Adsorbed layer on the triangular lattice, with a hard core, V₄, V₅ and V₇

The infinite triangular lattice consists of the integer points (x, y), with metric R² = x² + xy + y². Each site has an occupation n = 0 or 1, and H = Σ V nᵢnⱼ, counting each pair once, with couplings labelled by symmetry class. No two particles may form a pair of class 1, 2 or 3. The particles model adatoms on the fcc hollow sites of a (111) face, ignoring any lower symmetry of the substrate.

class | R² | example | pairs per site
1 | 1 | (0,0) to (1,0) | 3
2 | 3 | (0,0) to (1,1) | 3
3 | 4 | (0,0) to (2,0) | 3
4 | 7 | (0,0) to (2,1) | 6
5 | 9 | (0,0) to (3,0) | 3
7 | 13 | (0,0) to (3,1) | 6

Bound the least energy per site E₀ at each coverage θ from 0 to close packing, for (V₄, V₅, V₇) = (10, 4, 5), (8, 2, 1), (5, 3, 1), (10, 3, −8), (10, 10, −9) and (6, 3, −2).

With spatial averages θ = ⟨n⟩ and P = ⟨nᵢnⱼ⟩, the energy per site is E = 6V₄P₄ + 3V₅P₅ + 6V₇P₇. An inequality that holds in every state of a small cluster can be averaged over all the cluster's symmetry images. That makes it a linear constraint on these moments in any configuration, periodic or not. Below, a, b, c, … are the values on a cluster's sites, in order, and brackets give the classes of their pairs. Coexisting domains of two structures attain the chord between their points (θ, E). Kanamori's method proves a chord to be E₀ by writing E minus the chord as a sum of nonnegative terms.

For (10, 4, 5), E = 60P₄ + 12P₅ + 30P₇. A search of periodic cells suggests these structures, with moments (θ, P₄, P₅, P₇):
I: the empty lattice; (0, 0, 0, 0); E = 0
II: particles only at (0,0), with periods (2,2), (−2,4) (12-site 2√3×2√3 cell); (1/12, 0, 0, 0); E = 0
III: particles only at (0,0), with periods (3,0), (0,3) (9-site 3×3 cell); (1/9, 0, 1/9, 0); E = 4/3
IV: particles only where 2x − y ≡ 0 mod 8 (8-site cell); (1/8, 1/24, 0, 0); E = 5/2
V: particles only where 2x − y ≡ 0 mod 7 (7-site √7×√7 cell); (1/7, 1/14, 0, 0); E = 30/7

Chord I–II is exact, as E = 60P₄ + 12P₅ + 30P₇ ≥ 0.
On the 12-site cluster a (0,−1), b (1,−1), c (2,−1), d (−1,0), e (0,0), f (1,0), g (2,0), k (−1,1), l (0,1), m (1,1), o (−1,2), p (0,2) [51 pairs excluded; ag, am, ao, bo, bp, cd, ck, cp, dm, dp, gk, go in class 4; ap, co, dg in 5], the integer N = a+b+c+d+e+f+g+k+l+m+o+p has ⟨N⟩ = 12θ and ⟨N²⟩ = 12θ + 24P₄ + 6P₅, so (N−1)(N−2) ≥ 0 gives L₁ = 1 − 12θ + 12P₄ + 3P₅ ≥ 0.
Chord II–III is exact, as E − (48θ − 4) = 4L₁ + 12P₄ + 30P₇ ≥ 0.
On the 10-site cluster a (1,−1), b (2,−1), c (0,0), d (1,0), e (2,0), f (0,1), g (1,1), k (2,1), l (0,2), m (1,2) [ab, ac, ad, ae, af, ag, bc, bd, be, bf, bg, bk, cd, ce, cf, cg, cl, de, df, dg, dk, dl, dm, ef, eg, ek, el, em, fg, fk, fl, fm, gk, gl, gm, kl, km, lm excluded; ak, al, bl, bm, ck, cm in 4; am in 5], N = a+b+c+d+e+f+g+k+l+m has ⟨N⟩ = 10θ and ⟨N²⟩ = 10θ + 12P₄ + 2P₅, so (N−1)(N−2) ≥ 0 gives L₂ = 1 − 10θ + 6P₄ + P₅ ≥ 0.
Chord III–IV is exact, as E − (84θ − 8) = 2L₁ + 6L₂ + 30P₇ ≥ 0.
Chord IV–V is exact, as E − (100θ − 10) = 10L₂ + 2P₅ + 30P₇ ≥ 0.
On a (1,−1), b (0,0), c (3,0), d (0,1) [ab, ad, bd excluded; ac, cd in 4; bc in 5], N = a+b−c+d has ⟨N⟩ = 2θ and ⟨N²⟩ = 4θ − 4P₄ − 2P₅, so N(N−1) ≥ 0 gives L₃ = θ − 2P₄ − P₅ ≥ 0.
Also 1/7 − θ = (1/7)L₂ + (3/7)L₃ + (2/7)P₅, so V is close-packed.

So at chemical potential μ the ground state has θ = 1/12 for 0 < μ < 48, θ = 1/9 for 48 < μ < 84 and θ = 1/8 for 84 < μ < 100. A linear program at fixed θ also bounds E₀, starting from the range that the one-site moment leaves each term alone (Fréchet's inequalities). The table gives its bound at the θ of II, III, IV and V as larger clusters are admitted, and the worst gap there, relative to |E| = 30/7 of V.

θ | 1/12 | 1/9 | 1/8 | 1/7 | gap
each term alone (Fréchet) | 0 | 0 | 0 | 0 | 100%
plus L on ≤ 4 sites | 0 | 0 | 0 | 0 | 100%
plus L on ≤ 10 sites | 0 | 10/9 | 5/2 | 30/7 | 5.2%
plus L on ≤ 12 sites | 0 | 4/3 | 5/2 | 30/7 | 0

For (8, 2, 1), E = 48P₄ + 6P₅ + 6P₇. The candidates are:
I: θ = 0, E = 0
II: θ = 1/12, E = 0
III: θ = 1/9, E = 2/3
V: θ = 1/7, E = 24/7

Chord I–II is exact, as E = 48P₄ + 6P₅ + 6P₇ ≥ 0.
Chord II–III is exact, as E − (24θ − 2) = 2L₁ + 24P₄ + 6P₇ ≥ 0.
Chord III–V is exact, as E − (87θ − 9) = 9L₂ + 3L₃ + 6P₇ ≥ 0.
So θ = 1/12 for 0 < μ < 24 and θ = 1/9 for 24 < μ < 87. At θ = 1/7 the linear program's bound, with Fréchet's inequalities always kept, drops from 24/7 to 18/7 without L₂ and 22/7 without L₃. No other single L matters there.

For (5, 3, 1), E = 30P₄ + 9P₅ + 6P₇. The candidates are:
I: θ = 0, E = 0
II: θ = 1/12, E = 0
IV: θ = 1/8, E = 5/4
V: θ = 1/7, E = 15/7

Chord I–II is exact, as E = 30P₄ + 9P₅ + 6P₇ ≥ 0.
Chord II–IV is exact, as E − (30θ − 5/2) = (5/2)L₁ + (3/2)P₅ + 6P₇ ≥ 0.
Chord IV–V is exact, as E − (50θ − 5) = 5L₂ + 4P₅ + 6P₇ ≥ 0.
So θ = 1/12 for 0 < μ < 30 and θ = 1/8 for 30 < μ < 50. At θ = 1/7 the linear program's bound drops from 15/7 to 25/14 without L₂. No other single L matters there.

For (10, 3, −8), E = 60P₄ + 9P₅ − 48P₇. The candidates are:
I: θ = 0, E = 0
VI: particles only where 3x − y ≡ 0 mod 13 (13-site √13×√13 cell); (1/13, 0, 0, 1/26); E = −24/13
VII: particles only where 2x − y ≡ 0 mod 9 (9-site cell); (1/9, 1/54, 1/27, 1/54); E = 5/9
V: θ = 1/7, E = 30/7

On a (2,−1), b (0,0), c (1,0), d (2,0), e (0,1), f (1,3) [ab, ac, ad, ae, bc, bd, be, cd, ce, de excluded; df, ef in 4; cf in 5; af, bf in 7], L₄ = ⟨f(1−a)(1−b)(1−c)(1−d)(1−e)⟩ = θ − 2P₄ − P₅ − 2P₇ ≥ 0.
Chord I–VI is exact, as E + 24θ = 24L₄ + 108P₄ + 33P₅ ≥ 0.
On a (1,−1), b (2,−1), c (3,−1), d (0,0), e (1,0), f (2,0), g (3,0), k (−1,1), l (0,1), m (1,1), o (2,1), p (3,1), r (−1,2), s (0,2), t (1,2), u (2,2), v (0,3), add these lines, whose means follow the arrows:
  −(b + d + e + f + g + l + m + o + s + t) → −10θ
  ag + bk + bp + bs + bt + cd + do + dt + gl + gs → 10P₄
  dg → P₅
  −(au + av + cr + cv + ku + pr) → −6P₇
Over 101 allowed states the least sum is −1, so L₅ = 1 − 10θ + 10P₄ + P₅ − 6P₇ ≥ 0.
On a (1,−1), b (2,−1), c (3,−1), d (0,0), e (1,0), f (2,0), g (3,0), k (−1,1), l (0,1), m (1,1), o (2,1), p (3,1), r (−1,2), s (0,2), t (1,2), u (2,2), v (−1,3), w (0,3), β (1,3), add:
  −(b + d + g + r + u + w) − 2(e + f + l + m + o + s + t) → −20θ
  bs + bt + do + dt + eu + ew + fr + fw + gl + gs + lu + or → 12P₄
  br + bu + dg + dw + gw + ru → 6P₅
  −(au + aw + bv + bβ + cr + cw + dp + dβ + gk + gv + ku + pr) → −12P₇
Over 153 allowed states the least sum is −2, so L₆ = 1 − 10θ + 6P₄ + 3P₅ − 6P₇ ≥ 0.
Chord VI–VII is exact, as E − ((281/4)θ − 29/4) = (9/4)L₄ + (21/4)L₅ + 2L₆ ≥ 0.
On a (0,−1), b (1,−1), c (2,−1), d (−1,0), e (0,0), f (1,0), g (2,0), k (−1,1), l (0,1), m (1,1), o (2,1), p (−1,2), r (0,2), s (1,2), add:
  −(b + c + e + f + g + k + l + m + p + r) → −10θ
  bp + br + ck + cr + gk + gp → 6P₄
  cp → P₅
  −(as + do) → −2P₇
Over 48 allowed states the least sum is −1, so L₇ = 1 − 10θ + 6P₄ + P₅ − 2P₇ ≥ 0.
Chord VII–V is exact, as E − ((235/2)θ − 25/2) = (15/2)L₄ + 2L₆ + (21/2)L₇ ≥ 0.
So θ = 1/13 for −24 < μ < 281/4 and θ = 1/9 for 281/4 < μ < 235/2.

For (10, 10, −9), E = 60P₄ + 30P₅ − 54P₇. The candidates are:
I: θ = 0, E = 0
VI: θ = 1/13, E = −27/13
VIII: particles only where 2x − y ≡ 0 mod 10 (10-site cell); (1/10, 1/60, 0, 1/60); E = 1/10
IV: θ = 1/8, E = 5/2
V: θ = 1/7, E = 30/7

Chord I–VI is exact, as E + 27θ = 27L₄ + 114P₄ + 57P₅ ≥ 0.
On a (0,−1), b (1,−1), c (2,−1), d (3,−1), e (−1,0), f (0,0), g (1,0), k (2,0), l (−1,1), m (0,1), o (1,1), p (2,1), r (−1,2), s (0,2), t (1,2), add:
  d − (a + b + c + f + g + k + l + m + o + p + r + s + t) → −12θ
  ak + ao + ar + bp + br + bs + cl + cs + ct + dt + fp + ft + kl + kr + lt + pr − (df + dm) → 14P₄
  as + bt + cr + ds + lp → 5P₅
  at − dr − 2de → −2P₇
  ap − dl → 0, in a further class 6, with R² = 12
Over 64 allowed states the least sum is −1, so L₈ = 1 − 12θ + 14P₄ + 5P₅ − 2P₇ ≥ 0.
Chord VI–VIII is exact, as E − ((283/3)θ − 28/3) = (53/6)L₆ + (1/2)L₈ + P₅ ≥ 0.
Chord VIII–IV is exact, as E − (96θ − 19/2) = (1/2)L₁ + 9L₆ + (3/2)P₅ ≥ 0.
Chord IV–V is exact, as E − (100θ − 10) = 10L₆ + 6P₇ ≥ 0.
So θ = 1/13 for −27 < μ < 283/3, θ = 1/10 for 283/3 < μ < 96 and θ = 1/8 for 96 < μ < 100.

For (6, 3, −2), E = 36P₄ + 9P₅ − 12P₇. The candidates are:
I: θ = 0, E = 0
VI: θ = 1/13, E = −6/13
VII: θ = 1/9, E = 7/9
IV: θ = 1/8, E = 3/2
V: θ = 1/7, E = 18/7

Chord I–VI is exact, as E + 6θ = 6L₄ + 48P₄ + 15P₅ ≥ 0.
On the sites of L₆, add:
  −2(a + c + k + p + v + β) − 3(b + d + g + r + u + w) − 6(e + f + l + m + o + s + t) → −72θ
  3(bs + bt + do + dt + eu + ew + fr + fw + gl + gs + lu + or) + 2(ag + ao + ar + as + bk + bp + cd + cl + ct + cu + dv + ep + ev + fk + fβ + gβ + kt + kw + lβ + ov + ps + pw + rβ + uv) → 84P₄
  2(at + cs + eβ + fv + ko + lp) + br + bu + dg + dw + gw + ru → 18P₅
  −(au + aw + bv + bβ + cr + cw + dp + dβ + gk + gv + ku + pr) → −12P₇
Over 153 allowed states the least sum is −6, so L₉ = 1 − 12θ + 14P₄ + 3P₅ − 2P₇ ≥ 0.
Chord VI–VII is exact, as E − ((145/4)θ − 13/4) = (3/8)L₅ + L₆ + (15/8)L₉ ≥ 0.
Chord VII–IV is exact, as E − (52θ − 5) = L₁ + L₆ + 3L₇ ≥ 0.
Chord IV–V is exact, as E − (60θ − 6) = 3L₂ + (3/2)L₆ + (3/2)L₇ ≥ 0.
So θ = 1/13 for −6 < μ < 145/4, θ = 1/9 for 145/4 < μ < 52 and θ = 1/8 for 52 < μ < 60.

The searches whose results were kept took 0.4 s, with candidate clusters and inequalities already listed.